A two-dimensional donor in a disc with a harmonic potential: hypervirial bounds

In effective atomic units, H = −½∇² − 2/r + 2r² acts in the 2D continuum region r < 1, with ψ = 0 at r = 1. States go as e^(imφ). Use moments of the density to locate E, the second level with m = −1, and its force on the wall at r = R = 1, meaning −∂E/∂R at fixed potential. Levels are counted within that sector.

Bounds, including intermediate ones, are rounded outwards (lower ones down, upper ones up). Gaps come from the printed numbers.

With r = x and e = 2E, u = √r × (radial function) obeys −u″ + Qu = eu, where Q = (3/4)/x² − 4/x + 4x². Let ∫u² dx = 1 and w = u′(1)². For g(0) = 0, the commutator with g∂ + ∂g gives ⟨Dg⟩ = g(1)w, where Dg = ½g‴ + 2(e − Q)g′ − Q′g. So
  g = x: w = 2e + 4⟨1/x⟩ − 16⟨x²⟩
  g = x²: w = 4e⟨x⟩ − (3/2)⟨1/x⟩ + 12 − 24⟨x³⟩
  g = x³: w = 6e⟨x²⟩ + 20⟨x⟩ − 32⟨x⁴⟩
  g = x⁴: w = 8e⟨x³⟩ + (15/2)⟨x⟩ + 28⟨x²⟩ − 40⟨x⁵⟩
  g = x⁵: w = 10e⟨x⁴⟩ + 24⟨x²⟩ + 36⟨x³⟩ − 48⟨x⁶⟩
  g = x⁶: w = 12e⟨x⁵⟩ + (105/2)⟨x³⟩ + 44⟨x⁴⟩ − 56⟨x⁷⟩
  g = x⁷: w = 14e⟨x⁶⟩ + 96⟨x⁴⟩ + 52⟨x⁵⟩ − 64⟨x⁸⟩
  g = x⁸: w = 16e⟨x⁷⟩ + (315/2)⟨x⁵⟩ + 60⟨x⁶⟩ − 72⟨x⁹⟩
If Dg > 0 inside and g(1) ≤ 0, the two sides have opposite signs, so no level has that e. Dg is linear in e, so checking two energies excludes all between. The windows below are placed knowing the levels, from local-energy bounds.

g = −15x³ + 71x⁴ − 120x⁵ + 87x⁶ − 23x⁷ has g(1) = 0 and
  x·Dg = e(−90x³ + 568x⁴ − 1200x⁵ + 1044x⁶ − 322x⁷) + (465/2)x² − 892x³ + (495/2)x⁴ + 2100x⁵ − 4036x⁶ + 5760x⁷ − 4872x⁸ + 1472x⁹.
At e = 15 that is (465/2)x² − 2242x³ + (17535/2)x⁴ − 15900x⁵ + 11624x⁶ + 930x⁷ − 4872x⁸ + 1472x⁹, which stays above 0.38x² on 0 < x < 1, coming closest near x = 0.67.
At e = 22 that is (465/2)x² − 2872x³ + (25487/2)x⁴ − 24300x⁵ + 18932x⁶ − 1324x⁷ − 4872x⁸ + 1472x⁹, which stays above 0.47x² on 0 < x < 1, coming closest near x = 0.76.
This excludes 15 ≤ e ≤ 22.

g = x + x² − 249x³ + 1429x⁴ − 3247x⁵ + 3610x⁶ − 1966x⁷ + 421x⁸ has g(1) = 0 and
  x·Dg = e(2x + 4x² − 1494x³ + 11432x⁴ − 32470x⁵ + 43320x⁶ − 27524x⁷ + 6736x⁸) + 5/2 + 12x + (11475/2)x² − 37932x³ + 72609x⁴ − 21928x⁵ − (186169/2)x⁶ + 181116x⁷ − 202160x⁸ + 125824x⁹ − 30312x¹⁰.
At e = 25 that is 5/2 + 62x + (11675/2)x² − 75282x³ + 358409x⁴ − 833678x⁵ + (1979831/2)x⁶ − 506984x⁷ − 33760x⁸ + 125824x⁹ − 30312x¹⁰, which stays above 1.6 on 0 < x < 1, coming closest near x = 0.28.
At e = 27 that is 5/2 + 66x + (11691/2)x² − 78270x³ + 381273x⁴ − 898618x⁵ + (2153111/2)x⁶ − 562032x⁷ − 20288x⁸ + 125824x⁹ − 30312x¹⁰, which stays above 0.47 on 0 < x < 1, coming closest near x = 0.72.
This excludes 25 ≤ e ≤ 27.

Local-energy bounds show that the second level is the only one between e = 27 and 66, with the next Δ ≈ 52.9 higher. For each degree of g, linear programs extend chains of excluded windows inwards from those two values until the steps become small, each aimed part of the way to the known level and checked exactly. On what is left, any g with g(1) = 1 puts w between the extremes of Dg.
degree | new windows | e ≥ | e ≤ | gap/Δ | w ≥ | w ≤ | seconds
4 | 0 | 27 | 66 | 0.74 | – | – | 0.05
6 | 0 | 27 | 66 | 0.74 | – | – | 0.07
8 | 1 | 27 | 66 | 0.74 | – | – | 0.1
10 | 5 | 37 | 66 | 0.55 | – | – | 0.2
12 | 19 | 39.2 | 40.5 | 0.025 | 84.0 | 86.4 | 0.8
14 | 16 | 39.817 | 39.868 | 9.6e-4 | 85.14 | 85.25 | 0.8
16 | 8 | 39.821 | 39.852 | 5.9e-4 | 85.158 | 85.213 | 0.7
The best of these give 19.910 ≤ E ≤ 19.926, and the force w/(2R³) = w/2 lies between 42.579 and 42.607.

The eigenfunction has e ≈ 39.85, ⟨1/x⟩ ≈ 2.728, ⟨x⟩ ≈ 0.5216 and ⟨x²⟩ ≈ 0.3376 (uncertified), so the first relation reads w ≈ 79.70 + 10.91 − 5.40 ≈ 85.2.